Two protons and six neutrons in the 0g9/2 shell with pairing and a quadrupole force: bounds on the lowest I = 17, T = 2 level

Two protons and six neutrons occupy one j = 9/2 orbit, a finite basis of 20 states, as in the simplest model of ⁸⁸Mo on a ⁸⁰Zr core. In MeV,
H = −2 n₀ − 0.88 n₁ − 0.65 n₂ − 0.35 n₃ − 0.02 n₄ + 0.29 n₅ + 0.48 n₆ + 0.48 n₇ + 0.18 n₈ − 0.55 n₉,
where n_J counts the pairs of angular momentum J = 0, …, 9 (isospin 1 for even J, 0 for odd). The pair energies are those of a quadrupole–quadrupole attraction, rounded, with a further 1 MeV of attraction for J = 0. Bound E, the lowest of the four levels with total spin I = 17 and isospin T = 2.

Bounds are rounded outwards (lower ones down, upper ones up), and the certificate's collected terms down. Gaps and percentages come from the printed numbers.

⟨H⟩ depends only on the mean n_J ≥ 0, so minimizing it under any conditions that every state obeys bounds E from below. There are 8·7/2 = 28 pairs, so E ≥ 28·(−2) = −56. Written as a sum over pairs, T² fixes Y = n₀ + n₂ + n₄ + n₆ + n₈ at T(T + 1)/2 + 3·8·6/8 = 21. Likewise I² fixes X = 2 n₁ + 6 n₂ + 12 n₃ + 20 n₄ + 30 n₅ + 42 n₆ + 56 n₇ + 72 n₈ + 90 n₉ at I(I + 1) + 8·6·j(j + 1) = 306 + 1188 = 1494. These sum rules give −19.69, at n₀ = 9, n₈ = 12 and n₉ = 7.

The square of the rank-k multipole operator (k = 2, …, 9) can't be negative. Recoupled into pairs, it is G_k = 8 + 2 Σ R_k(J) n_J ≥ 0, with R_k(J) = −10(−1)^J{9/2 9/2 J; 9/2 9/2 k} (a 6j symbol). The isovector one (k ≥ 1) is G′_k = 24 + 2 (Σ_(J even) − 3 Σ_(J odd)) R_k(J) n_J ≥ 0. The SO(5) quasi-spin Casimir gives n₀ = [(8 − v)(18 − v)/4 + t(t + 1) − 6]/10 at seniority v and reduced isospin t. State counting allows (v, t) = (6, 2) and (6, 1), with n₀ = 3/5 and 1/5, so 1/5 ≤ n₀ ≤ 3/5.

Of these 19 inequalities the minimum violates eight. Each step imposes the violated one that raises the bound most. Only the closest runners-up are named, and bounds come from the unrounded minima.
1. Imposing n₀ ≤ 3/5 gives E ≥ −8.99, at n₀ = 3/5, n₂ = 504/55, n₈ = 618/55 and n₉ = 7. In its place, G₃ (which was −18) would give −10.10, G₅ (which was −15) would give −12.48 and G₉ (which was −10) would give −13.97.
2. G₃ = 8 − (6006 n₀ + 4550 n₁ + 2093 n₂ − 555 n₃ − 2429 n₄ − 2709 n₅ − 1120 n₆ + 1568 n₇ + 2940 n₈ − 1764 n₉)/3003 is −6.48 there. Imposing G₃ ≥ 0 gives E ≥ −7.11, at n₀ = 3/5, n₂ ≈ 5.905, n₄ ≈ 4.136, n₈ ≈ 10.359 and n₉ = 7. In its place, G′₁ (which was −17) would give −8.04, G′₃ (which was −6.9) would give −8.08 and G₉ (which was −3.2) would give −8.18.
3. G′₁ = 24 − (198 n₀ − 570 n₁ + 174 n₂ − 450 n₃ + 118 n₄ − 234 n₅ + 30 n₆ + 78 n₇ − 90 n₈ + 486 n₉)/99 is −17.5 there. Imposing G′₁ ≥ 0 gives E ≥ −5.28, at n₀ = 3/5, n₁ = 27/22, n₂ ≈ 2.74, n₄ ≈ 6.08, n₈ ≈ 11.58 and n₉ = 127/22. In its place, G₉ (which was −0.69) would give −6.86.
4. G₄ = 8 + (2574 n₀ + 1534 n₁ + 39 n₂ − 1041 n₃ − 1051 n₄ − 51 n₅ + 984 n₆ + 664 n₇ − 1116 n₈ + 324 n₉)/1287 is −2.81 there. Imposing G₄ ≥ 0 gives E ≥ −4.75, at n₀ = 3/5, n₁ = 27/22, n₂ ≈ 3.00, n₄ ≈ 4.81, n₆ ≈ 1.62, n₈ ≈ 10.97 and n₉ = 127/22. In its place, G′₂ (which was −0.62) would give −5.26.
5. G′₂ = 24 + (66 n₀ − 174 n₁ + 43 n₂ − 69 n₃ + n₄ + 57 n₅ − 32 n₆ + 96 n₇ − 12 n₈ − 108 n₉)/33 is −1.67 there. Imposing G′₂ ≥ 0 gives E ≥ −4.62, at n₀ = 3/5, n₁ ≈ 1.072, n₂ ≈ 3.203, n₄ ≈ 4.540, n₅ ≈ 0.2279, n₆ ≈ 1.644, n₈ ≈ 11.013 and n₉ ≈ 5.700.
Now all 19 hold. For a certificate, subtract the conditions with rounded multipliers, collect terms, and give all 28 pairs the lowest coefficient:
H ≥ H − 1.158 (3/5 − n₀) − 0.4282 G₃ − 0.1573 G′₁ − 0.2159 G₄ − 0.08134 G′₂ − 0.7253 (Y − 21) − 0.01304 (X − 1494)
≥ 23.1381 − 0.9908 n₀ − 0.9915 n₁ − 0.9912 n₂ − 0.9560 n₃ − 0.9912 n₄ − 0.9913 n₅ − 0.9913 n₆ − 0.2508 n₇ − 0.9912 n₈ − 0.9911 n₉
≥ 23.1381 − 28·0.9915 ≥ −4.63. The unrounded certificate, which isn't printed, proves the stronger −4.62.
Leaving out one group at a time, the linear program falls to −8.04 without the odd-rank G_k, to −6.59 without the G′_k, to −6.24 without seniority and to −5.26 without the even-rank G_k.

Trial states in this sector bound E from above. One of greatest G₂, with n_J ≈ 0.50, 0.27, 1.60, 0.54, 3.28, 0.79, 5.39, 1.78, 10.23, 3.61, gives E ≤ 1.01. The best I = 17, T = 2 vector in 9 determinants (10 ms), with n_J ≈ 0.53, 0.27, 1.56, 0.57, 3.24, 0.78, 5.44, 1.78, 10.24, 3.59, gives E ≤ 0.99. The best vector's excess of 5.62 MeV over −4.63 comes from the certificate's terms (multiplier times value in the unrounded state), led by 0.1573·11.0 for G′₁ (31%), 0.7407·1.78 for n₇ (23%), 0.4282·2.05 for G₃ (16%), 0.08134·10.3 for G′₂ (15%) and 0.2159·3.39 for G₄ (13%).

For O of the form a†a†a† (T1) or a†a†a (T2), the three-body terms of O†O + OO† ≥ 0 cancel, which leaves 49 matrix conditions on the n_J, of size ≤ 10. Step 5 violates 17, above all T2 at rank 3/2 and isospin 1/2. That one implies 37 n₀ + 15 n₁ + 2 n₂ + 3 n₃ + 23 n₅ + 84 n₆ + 26 n₇ − 57 n₈ + 32 n₉ ≥ 0, where step 5 has −257, and this cut alone gives −3.84. With all 49, a minimum (uncertified) has n_J ≈ 0.60, 0.35, 2.28, 0.48, 3.36, 0.43, 4.67, 1.34, 10.09, 4.40.
conditions | E ≥ | gap | time
sum rules | −19.69 | 834% | <1 ms
linear program | −4.62 | 226% | 2 ms
+ T1 | −3.57 | 184% | 30 ms
+ T2 | −0.82 | 73% | 80 ms
Gaps to the upper bound are shares of the 2.48 MeV spread of the pair energies. So −0.82 ≤ E ≤ 0.99 MeV, with the lower bound from the T2 row, whose own certificate isn't printed.

Adding ⟨H⟩ ≤ 0.99 and extremizing each n_J encloses its mean in the true lowest state.
J | linear program | + T1, T2
0 | 0.20 to 0.60 | 0.20 to 0.60
1 | 0.00 to 2.06 | 0.00 to 0.87
2 | 0.00 to 5.29 | 0.65 to 3.10
3 | 0.00 to 3.76 | 0.00 to 1.53
4 | 0.00 to 7.84 | 2.05 to 5.37
5 | 0.00 to 3.41 | 0.01 to 1.68
6 | 1.64 to 9.89 | 4.32 to 7.34
7 | 0.00 to 4.03 | 0.97 to 2.63
8 | 7.16 to 12.86 | 8.90 to 10.88
9 | 2.63 to 5.72 | 3.33 to 4.43
An average state of this isospin has n₉ = 133/55, so the lowest one has at least 1.3 times as many J = 9 pairs.